A particle in a polyiamond of 33 triangles

▲A ·· ▲B ·· ▲C ▼D ▲E ·· ··
▼F ▲G ▼H ▲I ▼J ▲K ▼L ▲M ▼N
▲O ▼P ▲Q ▼R ▲S ▼T ▲U ·· ▲V
▼W ▲X ▼Y ▲Z ▼a ▲b ▼c ▲d ▼e
·· ▼f ·· ·· ·· ▼g ·· ·· ··

These equilateral triangles of side 1 are joined along their common edges. Bound the lowest eigenvalue λ₁ of the continuum −∇² with hard walls. How fast do the bounds converge?

Bounds are rounded outwards (lower ones down, upper ones up), and the tabulated levels μ are rounded down. Gaps and errors come from the printed numbers.

The area is 33√3/4, so Faber–Krahn gives λ₁ ≥ 1.271. Along the three lattice directions, chord lengths ℓ are at most (5, 5, 4) in I, J and Y; (5, 4, 4) in K, Q, R, Z and a; (4, 4, 4) in S and T. Each chord costs at least π²/ℓ², |∇ψ|² is 2/3 of the three squared derivatives' sum, and no triangle, listed or not, has a smaller Σ1/ℓ² than the first, so λ₁ ≥ (2π²/3)(1/25 + 1/25 + 1/16) ≥ 0.9376.

Crouzeix–Raviart functions are linear on each triangle and match only at edge midpoints. Their lowest level μ obeys μu = 16u − 4s, where s sums u over the other edges of an edge's two triangles. By Collatz–Wielandt, the largest s/u for any positive u on the 38 inner edges bounds μ from below:

edge | u | s | s/u ≤
AF | 9 | 32 | 3.556
BH | 33 | 51 + 67 = 118 | 3.576
CD | 15 | 41 + 11 = 52 | 3.467
CJ | 41 | 15 + 71 + 62 = 148 | 3.610
DE | 11 | 15 + 22 = 37 | 3.364
EL | 22 | 11 + 47 + 21 = 79 | 3.591
FG | 32 | 9 + 51 + 52 = 112 | 3.500
GH | 51 | 33 + 32 + 52 + 67 = 184 | 3.608
GP | 52 | 32 + 51 + 38 + 66 = 187 | 3.597
HI | 67 | 33 + 51 + 71 + 86 = 241 | 3.598
IJ | 71 | 41 + 67 + 86 + 62 = 256 | 3.606
IR | 86 | 67 + 71 + 84 + 87 = 309 | 3.594
JK | 62 | 41 + 71 + 47 + 64 = 223 | 3.597
KL | 47 | 22 + 62 + 64 + 21 = 169 | 3.596
KT | 64 | 62 + 47 + 74 + 46 = 229 | 3.579
LM | 21 | 22 + 47 + 6 = 75 | 3.572
MN | 6 | 21 | 3.500
OP | 38 | 52 + 17 + 66 = 135 | 3.553
OW | 17 | 38 + 21 = 59 | 3.471
PQ | 66 | 52 + 38 + 84 + 64 = 238 | 3.607
QR | 84 | 86 + 66 + 64 + 87 = 303 | 3.608
QY | 64 | 66 + 84 + 40 + 41 = 231 | 3.610
RS | 87 | 86 + 84 + 74 + 70 = 314 | 3.610
ST | 74 | 64 + 87 + 70 + 46 = 267 | 3.609
Sa | 70 | 87 + 74 + 44 + 47 = 252 | 3.600
TU | 46 | 64 + 74 + 27 = 165 | 3.587
Uc | 27 | 46 + 32 + 19 = 97 | 3.593
Ve | 2 | 6 | 3.000
WX | 21 | 17 + 40 + 17 = 74 | 3.524
XY | 40 | 64 + 21 + 17 + 41 = 143 | 3.575
Xf | 17 | 21 + 40 = 61 | 3.589
YZ | 41 | 64 + 40 + 44 = 148 | 3.610
Za | 44 | 70 + 41 + 47 = 158 | 3.591
ab | 47 | 70 + 44 + 32 + 22 = 168 | 3.575
bc | 32 | 27 + 47 + 22 + 19 = 115 | 3.594
bg | 22 | 47 + 32 = 79 | 3.591
cd | 19 | 27 + 32 + 6 = 65 | 3.422
de | 6 | 2 + 19 = 21 | 3.500

So μ ≥ 16 − 4×148/41 = 64/41, from CJ and YZ. Liu's bound 1/λ₁ ≤ 1/μ + (0.1893h)² allows for what such functions miss on triangles of side h. With h = 1 it gives λ₁ ≥ 1.478. From above, take a continuous piecewise linear ψ with these values on the lattice with h = 1/2, where dots lie on the wall:

     ·       ·       ·   ·   ·
   ·   ·   ·   ·   ·   3   2   ·
 ·   1   ·   4   ·   6   6   3   ·   ·   ·
   ·   3   8  11  12  11   6   2   0   ·
     ·   9  15  17  16  11   ·   ·   ·
   ·   7  14  18  19  15   8   ·   ·   ·
 ·   4  10  15  16  15  11   5   ·   0   ·
   ·   5   8   9   9   8   6   2   0   ·
     ·   2   ·   ·   ·   3   ·   ·   ·
       ·   ·           ·   ·
         ·               ·

With Σψ² = 4137 and Σψψ′ = 10809 over neighbouring pairs, λ₁ ≤ 32(12411 − 10809)/(12411 + 10809) ≤ 2.208. On finer meshes, the same two methods give:

h | edges | μ | lower | upper | gap/upper | time
1/2 | 175 | 1.8400 | 1.8101 | 2.1951 | 18% | 10 ms
1/4 | 746 | 1.93018 | 1.9218 | 2.0628 | 6.8% | 20 ms
1/8 | 3076 | 1.96613 | 1.96396 | 2.01794 | 2.7% | 60 ms
1/16 | 12488 | 1.980579 | 1.98003 | 2.00144 | 1.1% | 0.6 s (also bounding λ₂ to λ₅)

Given λ₂ ≥ 4.17 from the last mesh, Lehmann–Goerisch with 3773 quartic functions narrows this to 1.990628 ≤ λ₁ ≤ 1.990720.

Against λ₁ ≈ 1.99067, halving h divides the lower bound's error by 2.62, 2.58 and 2.51 in turn, and the upper bound's by 2.83, 2.65 and 2.53. The widest corners are 300°, where ψ grows as r^(3/5), so the factor should tend to 2^(6/5) = 2.30 rather than 4.